A lower bound from overlapping impurity models for [4]radialene in the Hubbard model

The molecule is C₈H₈, with the SMILES C=C1C(=C)C(=C)C1=C. Its eight carbons, numbered in that order, have one π orbital each, and the eight bonds are 1–2–3–4, 5–6, 7–8, 2–7, 3–5 and 5–7. The Hamiltonian is H = −t Σ hᵢⱼ + U Σ nᵢ↑nᵢ↓, where hᵢⱼ = Σσ (c†ᵢσ cⱼσ + h.c.) hops along a bond. Here t = 1 and U = 2, so energies are in units of t.

We bound E₀, the lowest energy of this finite lattice model with eight π electrons, by writing H as small impurity models plus free electrons.

Bounds are rounded outwards (lower ones down, upper ones up). Gaps and their percentages come from the printed numbers.

The Hückel levels are ±2.414, ±1 (twice) and ±0.414, so eight free electrons close a shell below a gap of 0.828. The best determinant found, which breaks spin symmetry with |n↑ − n↓| up to 0.54, gives −5.757 and a Lanczos vector of spin 0 over 4900 determinants gives E₀ ≤ −6.407. The difference, 0.650, serves as the correlation energy.

Let P be the spin-summed density matrix of free electrons at a temperature τ. For τ = 0.5, the best of seven tried for single atoms, the chemical potential is 0.00 and the occupations, each rounded from its full value, are 1.98, 1.76 (×2), 1.39, 0.61, 0.24 (×2) and 0.02. In P, atom i is tied to just one other orbital, its bath fᵢ ∝ Σ Pᵢⱼcⱼ over j ≠ i. Since 2n↑n↓ = (n − 1)² + (n − 1), we take from H, for each atom, the two-orbital piece (nᵢ − 1)² − vΣσ(c†ᵢσfᵢσ + h.c.), with fᵢ normalized. What remains has no interaction, and the lowest energies of all the parts add up to a lower bound, although the fᵢ overlap. A piece's lowest energy is 0.5 − √(0.25 + 4v²). Below, fᵢ is row i of 100P, rounded and without its smallest entries, for the first of the equivalent atoms; v is tuned; and the slack is the piece's mean in the symmetry-averaged trial state less its bound.

atoms | fᵢ ∝ | v | energy ≥ | slack
1, 4, 6, 8 | 62c₂ − 14c₅ − 10c₄ − 10c₈ | 0.32 | −0.3122 | 0.049
2, 3, 5, 7 | 62c₁ + 39c₃ + 39c₇ − 14c₆ | 0.69 | −0.9678 | 0.065

The 8 pieces add up to at least −5.12. H's one-body matrix less theirs has eigenvalues e = ±0.913, ±0.005 and ±0.003 (twice), and the remainder is Σ e(n − 1) over those orbitals. With 8 electrons Σ e(n − 1) is at least −1.849, so E₀ ≥ −1.849 − 5.12 = −6.969. The 8 pieces' slacks add up to 0.456, which is 81% of the 0.562 between this and the upper bound. The pieces take so much hopping that the gap at the Fermi level shrinks from 0.828 to 0.006 in the remainder.

With P unrounded, τ sets how far the baths reach. A piece can also be a bond with its baths (orthogonalized to it and each other), any one-body terms and tuned shares of U. Each bound is found and verified in about 0.03 s for atoms and 0.1 s for bonds, and gaps are shares of the correlation energy.

τ | neighbours' share of Σ Pᵢⱼ², i ≠ j | E₀ ≥ from 8 atoms | gap | E₀ ≥ from 8 bonds | gap
0.1 | 86% | −7.208 | 123% | −6.540 | 20%
0.2 | 89% | −7.075 | 103% | −6.560 | 24%
0.3 | 91% | −6.973 | 87% | −6.573 | 26%
0.5 | 95% | −6.953 | 84% | −6.567 | 25%
0.7 | 97% | −7.040 | 97% | −6.548 | 22%
1 | 99% | −7.189 | 120% | −6.540 | 20%
2 | 99.9% | −7.452 | 161% | −6.575 | 26%

At τ = 1, the 12 connected triples with their baths (up to six orbitals, 4.6 s) give E₀ ≥ −6.524, a gap of 18%. Without baths, the bounds and gaps are −9.657 (500%) for atoms, −8.129 (265%) for bonds, −7.456 (161%) for triples and −6.710 (47%) for connected sets of four. At best, −6.524 ≤ E₀ ≤ −6.407. At other U, the best of those temperatures give:

U | best determinant | E₀ ≤ | τ | E₀ ≥ from atoms | gap | τ | E₀ ≥ from bonds | gap
0.5 | −8.6568 | −8.7049 | 0.1 | −8.7804 | 157% | 0.1 | −8.7145 | 20%
1 | −7.656 | −7.848 | 0.3 | −8.080 | 121% | 0.1 | −7.885 | 19%
4 | −3.573 | −4.435 | 0.7 | −5.370 | 108% | 2 | −4.643 | 24%
8 | −1.939 | −2.565 | 2 | −3.556 | 158% | 2 | −2.768 | 32%